A sum of squares for the transverse-field Ising model on an open chain of eight sites

Each site has a spin ½ with Pauli matrices X, Y, Z, and a string is a product of these. Enclose the lowest eigenvalue E₀ of
  (a) H = Z₁Z₂ + 4Z₂Z₃ + 2Z₃Z₄ + 2Z₄Z₅ + 2Z₅Z₆ + 4Z₆Z₇ + Z₇Z₈ − X₁ − 5X₂ − 2X₃ − X₄ − X₅ − 2X₆ − 5X₇ − X₈
  (b) H = 2Z₁Z₂ + 3Z₂Z₃ + 3Z₃Z₄ + 2Z₄Z₅ + 3Z₅Z₆ + 3Z₆Z₇ + 2Z₇Z₈ − X₁ − X₂ − X₃ − X₄ − X₅ − X₆ − X₇ − X₈

Bounds are rounded outwards (lower ones down, upper ones up). Unless stated otherwise, percentages come from the rounded numbers as printed.

(a) Giving each term its own lowest eigenvalue, E₀ ≥ −34. The aim is to write the energy as a constant plus squares A†A, whose means cannot be negative. H is unchanged by the site permutation (1 8)(2 7)(3 6)(4 5). Average the ground state over the group that this generates, and write ≃ between operators that then have equal means. Then H ≃ 2Z₁Z₂ + 8Z₂Z₃ + 4Z₃Z₄ + 2Z₄Z₅ − 2X₁ − 10X₂ − 4X₃ − 2X₄. In A†A, two strings with real coefficients leave a cross term only if they commute, and a relative factor i reverses that. Take
  A₁ = 4 − 3X₁ − 2Z₁Z₃
    A₁² = 29 − 24X₁ − 16Z₁Z₃
  A₂ = 3 + 2Z₄Z₅ − 2X₄
    A₂² = 17 + 12Z₄Z₅ − 12X₄
  A₃ = 5 − 8X₆ + 7iZ₅Y₆ + 3iZ₆Y₇
    A₃†A₃ = 147 − 80X₆ + 112Z₅Z₆ − 48Y₆Y₇ ≃ 147 − 80X₃ + 112Z₃Z₄ − 48Y₂Y₃
  A₄ = 4Z₆ + 6Z₇ + Z₈ − iY₆ − 5iY₇
    A₄†A₄ = 79 + 48Z₆Z₇ + 8Z₆Z₈ − 8X₆ + 12Z₇Z₈ − 60X₇ + 10Y₆Y₇ ≃ 79 + 48Z₂Z₃ + 8Z₁Z₃ − 8X₃ + 12Z₁Z₂ − 60X₂ + 10Y₂Y₃
Let W = 5A₁² + 10A₂² + 2A₃†A₃ + 10A₄†A₄, and compare it with the energy term by term:
operator | coefficient in W | in 60H
Z₁Z₂ | 10·12 = 120 | 120
Z₂Z₃ | 10·48 = 480 | 480
Z₃Z₄ | 2·112 = 224 | 240
Z₄Z₅ | 10·12 = 120 | 120
X₁ | 5·(−24) = −120 | −120
X₂ | 10·(−60) = −600 | −600
X₃ | 2·(−80) + 10·(−8) = −240 | −240
X₄ | 10·(−12) = −120 | −120
Z₁Z₃ | 5·(−16) + 10·8 = 0 | 0
Y₂Y₃ | 2·(−48) + 10·10 = 4 | 0
1 | 5·29 + 10·17 + 2·147 + 10·79 = 1399 | 0
So 60H ≃ W − 1399 + 16Z₃Z₄ − 4Y₂Y₃. As ⟨W⟩ ≥ 0 and no string's mean exceeds 1 in size, E₀ ≥ (−1399 − 16 − 4)/60 = −23.65.

For an upper bound, take these blocks side by side (unnormalized, with Z = 1 on ↑):
  2|↑⟩ + |↓⟩ on site 1, with ⟨X₁⟩ = 4/5, ⟨Z₁⟩ = 3/5
  2|↑↑⟩ + |↑↓⟩ + 4|↓↑⟩ + |↓↓⟩ on sites 2 and 3, with ⟨X₂⟩ = ⟨Z₃⟩ = 9/11, ⟨Z₂⟩ = ⟨Z₂Z₃⟩ = −6/11, ⟨X₃⟩ = 6/11
  |↑↑⟩ + 7|↓↑⟩ + |↓↓⟩ on sites 4 and 5, with ⟨X₄⟩ = ⟨X₅⟩ = 14/51, ⟨Z₄⟩ = −49/51, ⟨Z₅⟩ = 49/51, ⟨Z₄Z₅⟩ = −47/51
  |↑↑⟩ + |↑↓⟩ + 4|↓↑⟩ + 2|↓↓⟩ on sites 6 and 7, with ⟨X₆⟩ = ⟨Z₇⟩ = 6/11, ⟨Z₆⟩ = −9/11, ⟨X₇⟩ = 9/11, ⟨Z₆Z₇⟩ = −6/11
  |↑⟩ + 2|↓⟩ on site 8, with ⟨X₈⟩ = 4/5, ⟨Z₈⟩ = −3/5
A term's mean is the product of its parts' means in the blocks. This gives ⟨H⟩ = (3/5)·(−6/11) + 4·(−6/11) + 2·(9/11)·(−49/51) + 2·(−47/51) + 2·(49/51)·(−9/11) + 4·(−6/11) + (6/11)·(−3/5) − 4/5 − 5·(9/11) − 2·(6/11) − 14/51 − 14/51 − 2·(6/11) − 5·(9/11) − 4/5 ≤ −22.5183.

Hence −23.65 ≤ E₀ ≤ −22.5183, a gap of 5.0% of the trial energy's depth below the spectrum's mean (at 0). Numerically (uncertified) E₀ ≈ −22.8657, so the lower bound has 69% of the slack. Of the unrounded lower bound's slack in the ground state, in shares rounded to add up, the squares in turn hold 15%, 37%, 19%, 14%, and the leftover terms 15%.

(b) Term by term, E₀ ≥ −26. Average as before. Then H ≃ 4Z₁Z₂ + 6Z₂Z₃ + 6Z₃Z₄ + 2Z₄Z₅ − 2X₁ − 2X₂ − 2X₃ − 2X₄. Take
  A₁ = 9X₃ − 2X₄ − 9iZ₂Y₃ − 3Z₂Z₄
    A₁†A₁ = 175 − 36X₃X₄ + 162Z₂Z₃ − 54Z₂X₃Z₄
  A₂ = 6 + 6Z₂Z₃ − 3X₂ + 2iZ₁Y₂
    A₂†A₂ = 85 + 72Z₂Z₃ − 36X₂ + 24Z₁X₂Z₃ + 12Z₁Z₂
  A₃ = 10 + 9Z₅Z₆ − 2X₅ − 3X₆ + iY₆Z₇
    A₃†A₃ = 195 + 180Z₅Z₆ − 40X₅ − 60X₆ + 18Z₅X₆Z₇ + 12X₅X₆ + 6Z₆Z₇ ≃ 195 + 180Z₃Z₄ − 40X₄ − 60X₃ + 18Z₂X₃Z₄ + 12X₃X₄ + 6Z₂Z₃
  A₄ = 3Z₅Z₆ − iY₅Z₆ + 3Z₄Z₆
    A₄†A₄ = 19 − 6X₅ + 18Z₄Z₅ ≃ 19 − 6X₄ + 18Z₄Z₅
  A₅ = 5 + 6Z₁Z₂ − 3iY₁Z₂ − 2iY₂Z₃
    A₅†A₅ = 74 + 60Z₁Z₂ − 36X₁ − 24Z₁X₂Z₃
Let W = A₁†A₁ + 5A₂†A₂ + 3A₃†A₃ + 10A₄†A₄ + 5A₅†A₅:
operator | in W | in 90H
Z₁Z₂ | 5·12 + 5·60 = 360 | 360
Z₂Z₃ | 162 + 5·72 + 3·6 = 540 | 540
Z₃Z₄ | 3·180 = 540 | 540
Z₄Z₅ | 10·18 = 180 | 180
X₁ | 5·(−36) = −180 | −180
X₂ | 5·(−36) = −180 | −180
X₃ | 3·(−60) = −180 | −180
X₄ | 3·(−40) + 10·(−6) = −180 | −180
X₃X₄ | −36 + 3·12 = 0 | 0
Z₂X₃Z₄ | −54 + 3·18 = 0 | 0
Z₁X₂Z₃ | 5·24 + 5·(−24) = 0 | 0
1 | 175 + 5·85 + 3·195 + 10·19 + 5·74 = 1745 | 0
So 90H ≃ W − 1745. As ⟨W⟩ ≥ 0, E₀ ≥ −349/18 ≥ −19.3889.

For an upper bound, take these blocks side by side:
  4|↑⟩ + |↓⟩ on site 1, with ⟨X₁⟩ = 8/17, ⟨Z₁⟩ = 15/17
  |↑↑↓⟩ + |↓↑↑⟩ + 7|↓↑↓⟩ + |↓↓↓⟩ on sites 2, 3 and 4, with ⟨X₂⟩ = ⟨X₃⟩ = ⟨X₄⟩ = 7/26, ⟨Z₂⟩ = ⟨Z₄⟩ = −25/26, ⟨Z₂Z₃⟩ = ⟨Z₃Z₄⟩ = −12/13
  |↑↑↑⟩ + 7|↑↓↑⟩ + |↑↓↓⟩ + |↓↓↑⟩ on sites 5, 6 and 7, with ⟨X₅⟩ = ⟨X₆⟩ = ⟨X₇⟩ = 7/26, ⟨Z₅⟩ = ⟨Z₇⟩ = 25/26, ⟨Z₅Z₆⟩ = ⟨Z₆Z₇⟩ = −12/13
  |↑⟩ + 4|↓⟩ on site 8, with ⟨X₈⟩ = 8/17, ⟨Z₈⟩ = −15/17
This gives ⟨H⟩ = 2·(15/17)·(−25/26) + 3·(−12/13) + 3·(−12/13) + 2·(−25/26)·(25/26) + 3·(−12/13) + 3·(−12/13) + 2·(25/26)·(−15/17) − 8/17 − 7/26 − 7/26 − 7/26 − 7/26 − 7/26 − 7/26 − 8/17 ≤ −18.8762.

Hence −19.3889 ≤ E₀ ≤ −18.8762, a gap of 2.7% of the trial energy's depth below the spectrum's mean (at 0). Numerically E₀ ≈ −19.0647, so the lower bound has 63% of the slack. The squares hold 31%, 24%, 6%, 18%, 21%.